Inner projections for two anyons with statistics parameter 1/2 in a trap, with van der Waals repulsion

Two anyons in a plane gain the phase exp(iπα), α = 1/2, on exchange, and their wavefunction vanishes at contact. They have H = ½(p₁² + p₂² + r₁² + r₂²) + V in oscillator units, with V = 100/r⁶ at distance r. E is the lowest level with relative angular momentum −2 + α and an unexcited centre of mass.

Bounds are rounded outwards (lower ones down, upper ones up). Gaps come from the printed numbers.

Write the state as f(r) times the free r^(3/2) exp(−r²/4). On f, H = 7/2 + K + V, and means ⟨…⟩ have the weight r⁴ exp(−r²/2). Here Krᵏ = k rᵏ − k(k + 3) rᵏ⁻², so Kr = −4/r + r and Kr² = −10 + 2r². Its levels are 0, 2, 4, … ⟨Krᵏ⟩ = 0 and ⟨r⟩ = μ = (8/3)√(2/π) ≈ 2.127692 give ⟨r⁻¹⟩ = (1/4)μ, ⟨r²⟩ = 5, ⟨r³⟩ = 6μ, ⟨r⁴⟩ = 35, ⟨r⁵⟩ = 48μ, ⟨r⁶⟩ = 315, ⟨r⁷⟩ = 480μ, ⟨r⁸⟩ = 3465, ⟨r⁹⟩ = 5760μ and ⟨r¹⁰⟩ = 45045.

Schwarz's inequality gives V ≥ |g⟩⟨g|/⟨g²/V⟩ for any g. Choosing g = (K − ε)f makes this weaker repulsion solvable: it lifts as many of K's levels above ε as the quadratic form G = ⟨fg⟩ + ⟨g²/V⟩ has negative directions. Try f = 1, with Kf = 0 and 1/V = r⁶/100:
⟨r⁶f²⟩ = ⟨r⁶⟩ = 315.
So G = (63/20)ε² − ε, negative from 0 to 0.317. Hence E − 7/2 ≥ 0.317.

At ε = 1.097, one level must be lifted:
f = 1 − 0.85r − 0.0092r²
g = 3.4/r − 1.005 + 0.08245r − 0.0083076r²
⟨fg⟩ ≈ ⟨3.4/r − 3.895 + 0.90542r − 0.069144r² + 0.0063029r³ + 0.00007643r⁴⟩ ≈ −0.42259
⟨g²/V⟩ ≈ ⟨0.1156r⁴ − 0.06834r⁵ + 0.015707r⁶ − 0.0022222r⁷ + 0.00023496r⁸ − 0.000013699r⁹ + 6.9016×10⁻⁷r¹⁰⟩ ≈ 0.42201.
G ≈ −0.00058 < 0, so E − 7/2 ≥ 1.097. Bazley's projection on 1, 2, 4, 8 and 16 of K's eigenfunctions gives 0.317, 0.781, 1.135, 1.151 and 1.1682.

Building f from the first n of 1, r, r², …, with Rayleigh–Ritz in r, r², r³, …, encloses E − 7/2. Gaps are relative to V's shift of this level, about 1.17.
n | lower | upper | gap | time
2 | 1.09 | 1.33 | 21% | 10 ms
3 | 1.09 | 1.29 | 17% | 10 ms
4 | 1.123 | 1.200 | 6.6% | 10 ms
6 | 1.164 | 1.184 | 1.7% | 20 ms
8 | 1.1660 | 1.1722 | 0.53% | 30 ms
12 | 1.16943 | 1.17025 | 0.070% | 60 ms
16 | 1.16985 | 1.16999 | 0.012% | 0.11 s
24 | 1.1699017 | 1.1699105 | 0.00075% | 0.21 s
So 4.6699017 ≤ E ≤ 4.6699105.